Four protons in the 0f7/2 shell with a 1/r repulsion: bounds on the lowest I = 2 level

Four protons occupy one j = 7/2 orbit, a finite basis of 8 states. In MeV,
H = 2 n₀ + 1.71 n₂ + 1.55 n₄ + 1.52 n₆,
where n_J counts the pairs of angular momentum J = 0, 2, …, 6. The pair energies are the matrix elements of 1/r between oscillator orbitals, scaled and rounded. Bound E, the lowest of the two levels with total spin I = 2.

Bounds are rounded outwards (lower ones down, upper ones up), and the certificate's collected terms down. Gaps and percentages come from the printed numbers.

⟨H⟩ depends only on the mean n_J ≥ 0, so minimizing it under any conditions that every state obeys bounds E from below. There are 4·3/2 = 6 pairs, so E ≥ 6·1.52 = 9.12. Written as a sum over pairs, I² fixes X = 6 n₂ + 20 n₄ + 42 n₆ at I(I + 1) + 4·2·j(j + 1) = 6 + 126 = 132. These sum rules give 9.283, at n₄ = 60/11 and n₆ = 6/11.

The square of the rank-k multipole operator (k = 2, …, 7) can't be negative. Recoupled into pairs, it is G_k = 4 + 2 Σ R_k(J) n_J ≥ 0, with R_k(J) = −8{7/2 7/2 J; 7/2 7/2 k} (a 6j symbol). With v particles unpaired (the seniority), the quasi-spin Casimir gives n₀ = (4 − v)(6 − v)/16. The levels divide into 1 with v = 2 and 1 with v = 4, so n₀ ≤ 1/2.

Of these 7 inequalities the minimum violates one. Each step imposes the violated one that raises the bound most. Bounds come from the unrounded minima.
1. G₅ = 4 − (6006 n₀ − 3146 n₂ + 2678 n₄ + 742 n₆)/3003 is −0.999 there. Imposing G₅ ≥ 0 gives E ≥ 9.343, at n₂ ≈ 0.425, n₄ ≈ 4.76 and n₆ ≈ 0.816.
Now all 7 hold. For a certificate, subtract the conditions with rounded multipliers, collect terms, and give all 6 pairs the lowest coefficient:
H ≥ H − 0.06 G₅ + 0.00312 (X − 132)
≥ −0.6519 + 2.1200 n₀ + 1.6658 n₂ + 1.6659 n₄ + 1.6658 n₆
≥ −0.6519 + 6·1.6658 ≥ 9.342. The unrounded certificate, which isn't printed, proves the stronger 9.343.
Leaving out one group at a time, the linear program falls to 9.283 without the odd-rank G_k, and can spare seniority or the even-rank G_k.

Trial states in this sector bound E from above. The one of seniority 2, with n_J ≈ 0.50, 1.83, 1.50, 2.17, gives E ≤ 9.754. One of greatest G₂, with n_J ≈ 0.50, 1.83, 1.50, 2.17, gives E ≤ 9.754. The best I = 2 vector in 7 determinants (20 ms), with n_J ≈ 0, 1.00, 3.82, 1.18, gives E ≤ 9.4246. The best vector's excess of 0.0826 MeV over 9.342 comes from the certificate's terms (multiplier times value in the unrounded state), led by 0.06·1.35 for G₅ (98%). The other 2% is rounding and smaller terms.

For O of the form a†a†a† (T1) or a†a†a (T2), the three-body terms of O†O + OO† ≥ 0 cancel, which leaves 16 matrix conditions on the n_J, of size ≤ 4. Step 1 violates six, above all T2 at rank 11/2. That one implies −16 n₀ + 35 n₂ − 9 n₄ + 6 n₆ ≥ 0, where step 1 has −23, and this cut alone gives 9.404. With all 16, a minimum (uncertified) has n_J ≈ 0.00, 0.99, 3.83, 1.18.
conditions | E ≥ | gap | time
sum rules | 9.283 | 30% | <1 ms
linear program | 9.343 | 17% | 2 ms
+ T1 | 9.412 | 2.6% | 20 ms
+ T2 | 9.4231 | 0.31% | 20 ms
Gaps to the upper bound are shares of the 0.48 MeV spread of the pair energies. So 9.4231 ≤ E ≤ 9.4246 MeV, with the lower bound from the T2 row, whose own certificate isn't printed.

Adding ⟨H⟩ ≤ 9.43 and extremizing each n_J encloses its mean in the true lowest state.
J | linear program | + T1, T2
0 | 0.00 to 0.20 | 0.00 to 0.02
2 | 0.42 to 1.04 | 0.98 to 1.02
4 | 3.75 to 4.76 | 3.77 to 3.84
6 | 0.81 to 1.21 | 1.17 to 1.20
An average state has n₄ = 27/14, so the lowest one has at least 1.9 times as many J = 4 pairs.